Borromean windows of AABC and its parts, in Yukawa wells

Particles move in the three-dimensional continuum at zero total momentum, with H = Σkᵢpᵢ² + gΣxᵢⱼ v(rᵢⱼ), p = −i∇ and v(r) = −exp(−r)/r. Here k = ħ²/2m is 1 for A, 1/2 for B and 1 for C, and x is 1.1 for AA, 1 for AB, 0.93 for AC and 0.5 for BC. Like particles are bosons. For AAB, AAC, ABC and AABC, numbered as written, bound the critical g above which H has negative spectrum. Which can be bound while none of their parts is?

Bounds are rounded outwards (lower ones down, upper ones up), which can only narrow a proved window. The table's ratios come from the printed bounds, and are also rounded outwards.

Counting nodes at zero energy shows that p² + gv first binds at g₀ ∈ [1.6798, 1.6799]. So a pair binds at g₀(kᵢ + kⱼ)/x, which is in [3.054, 3.055] for AA, [2.519, 2.520] for AB, [3.612, 3.613] for AC and [5.039, 5.040] for BC.
If the kinetic energy T is at least Σaᵢⱼpᵢⱼ², with each pᵢⱼ conjugate to rᵢⱼ, then H ≥ 0 for g ≤ g₀ min(a/x). The naive shares (kᵢ + kⱼ)/(number of bodies − 1) drop each pair's overall motion, and Hall and Post's (kᵢ + kⱼ)(mᵢ + mⱼ)/Σm do not. Better still, take a simplex with squared edges Dᵢⱼ, put (Dⱼₗ − Dᵢₗ)/2Dᵢⱼ of each spectator's pₗ into pᵢⱼ, match T whenever pᵢ = −pⱼ and the rest vanish, and tune D until a is nearly proportional to x. Shares and their equations are exact rationals, used unrounded, and decimals of a/x are rounded down. In the other direction, a trial state has negative energy above g = ⟨T⟩/⟨−Σxv⟩.

AAB. For AA and AB, the naive a/x = (10/11, 3/4) gives 1.259, and Hall and Post's (10/11, 9/8) gives 1.527. Edges D₁₂ = 30 and D₁₃ = 24 give p₁₂ = (p₁ − p₂)/2 and p₁₃ = (p₁ − p₃)/2 − (1/8)p₂. Matching needs
a₁₂ + (25/32) a₁₃ = 2
(1/4) a₁₂ + (73/64) a₁₃ = 3/2
so T = (142/121) p₁₂² + (128/121) (p₁₃² + p₂₃²). Now a/x ≥ (1.066, 1.057), and nothing binds up to 1.775. A Gaussian with ⟨r²⟩ ≈ (4.69, 3.79) has ⟨T⟩ ≤ 1.820 and ⟨Σxv⟩ ≤ −0.6323, so its energy is negative from g = 2.879.

AAC. For AA and AC, the naive a/x = (10/11, 1.075) gives 1.527, and Hall and Post's (40/33, 1.433) gives 2.036. Edges D₁₂ = 19 and D₁₃ = 21 give p₁₂ = (p₁ − p₂)/2 and p₁₃ = (p₁ − p₃)/2 + (1/21)p₂. Matching needs
a₁₂ + 0.4093 a₁₃ ≈ 2
(1/4) a₁₂ + 1.2999 a₁₃ ≈ 2
so T ≈ 1.487 p₁₂² + 1.253 (p₁₃² + p₂₃²). Now a/x ≥ (1.352, 1.346), and nothing binds up to 2.261. A Gaussian with ⟨r²⟩ ≈ (3.84, 4.19) has ⟨T⟩ ≤ 2.218 and ⟨Σxv⟩ ≤ −0.6065, so its energy is negative from g = 3.658.

ABC. For AB, AC and BC, the naive a/x = (3/4, 1.075, 3/2) gives 1.259, and Hall and Post's (9/8, 1.075, 9/4) gives 1.805. Edges D₁₂ = 27, D₁₃ = 47 and D₂₃ = 44 give p₁₂ = (p₁ − p₂)/2 − (1/18)p₃, p₁₃ = (p₁ − p₃)/2 + (17/94)p₂ and p₂₃ = (p₂ − p₃)/2 + (5/22)p₁. Matching needs
a₁₂ + 0.1019 a₁₃ + 0.0744 a₂₃ ≈ 1.5
(25/81) a₁₂ + a₁₃ + 0.5289 a₂₃ ≈ 2
(16/81) a₁₂ + 0.4636 a₁₃ + a₂₃ ≈ 1.5
so T ≈ 1.324 p₁₂² + 1.240 p₁₃² + 0.6634 p₂₃². Now a/x ≥ (1.324, 1.333, 1.326), and nothing binds up to 2.224. A Gaussian with ⟨r²⟩ ≈ (3.27, 5.18, 4.88) has ⟨T⟩ ≤ 1.757 and ⟨Σxv⟩ ≤ −0.4857, so its energy is negative from g = 3.618.

AABC. For AA, AB, AC and BC, the naive a/x = (20/33, 1/2, 0.7168, 1) gives 0.839, and Hall and Post's (8/11, 9/10, 0.8602, 9/5) gives 1.221. Edges D₁₂ = 55, D₁₃ = 45, D₁₄ = 70 and D₃₄ = 63 give p₁₂ = (p₁ − p₂)/2, p₁₃ = (p₁ − p₃)/2 − (1/9)p₂ − (7/90)p₄, p₁₄ = (p₁ − p₄)/2 + (3/28)p₂ + (9/70)p₃ and p₃₄ = (p₃ − p₄)/2 + (25/126)(p₁ + p₂). Matching needs
a₁₂ + 0.7469 a₁₃ + 0.3087 a₁₄ ≈ 2
(1/4) a₁₂ + 1.1512 a₁₃ + 0.1384 a₁₄ + 0.0910 a₃₄ ≈ 1.5
(1/4) a₁₂ + 0.3349 a₁₃ + 1.3686 a₁₄ + 0.4878 a₃₄ ≈ 2
0.3565 a₁₃ + 0.7902 a₁₄ + a₃₄ ≈ 1.5
so T ≈ 1.031 p₁₂² + 0.9365 (p₁₃² + p₂₃²) + 0.8746 (p₁₄² + p₂₄²) + 0.4750 p₃₄². Now a/x ≥ (0.9368, 0.9364, 0.9404, 0.9499), and nothing binds up to 1.572. A Gaussian with ⟨r²⟩ ≈ (4.11, 3.41, 5.05, 4.57) has ⟨T⟩ ≤ 2.815 and ⟨Σxv⟩ ≤ −1.103, so its energy is negative from g = 2.553.

Sums of correlated Gaussians (their number and time in brackets) give upper bounds. A cluster also has negative spectrum once any part of it does, which gives the better upper bound 2.520 for ABC (from AB). The last column is the critical g relative to the g at which one of the cluster's pairs first binds, so it is at most 1.
cluster | critical g ≥ | ≤, small basis | ≤, large basis | ratio
AAB | 1.775 | 2.192 (8, 0.1 s) | 2.160 (32, 0.9 s) | [0.704, 0.858]
AAC | 2.261 | 2.797 (8, 0.1 s) | 2.745 (32, 1.2 s) | [0.740, 0.899]
ABC | 2.224 | 2.561 (8, 0.2 s) | 2.531 (32, 0.5 s) | [0.882, 1.000]
AABC | 1.572 | 2.090 (10, 0.3 s) | 2.043 (48, 4.7 s) | [0.623, 0.812]
AAB is bound with no bound part for 2.160 < g ≤ 2.519. AAC is bound with no bound part for 2.745 < g ≤ 3.054. For ABC no window below the pair's 2.519 is proved. AABC has negative spectrum before any pair does, but AAB is only excluded up to 1.775, so which of them binds first is undecided.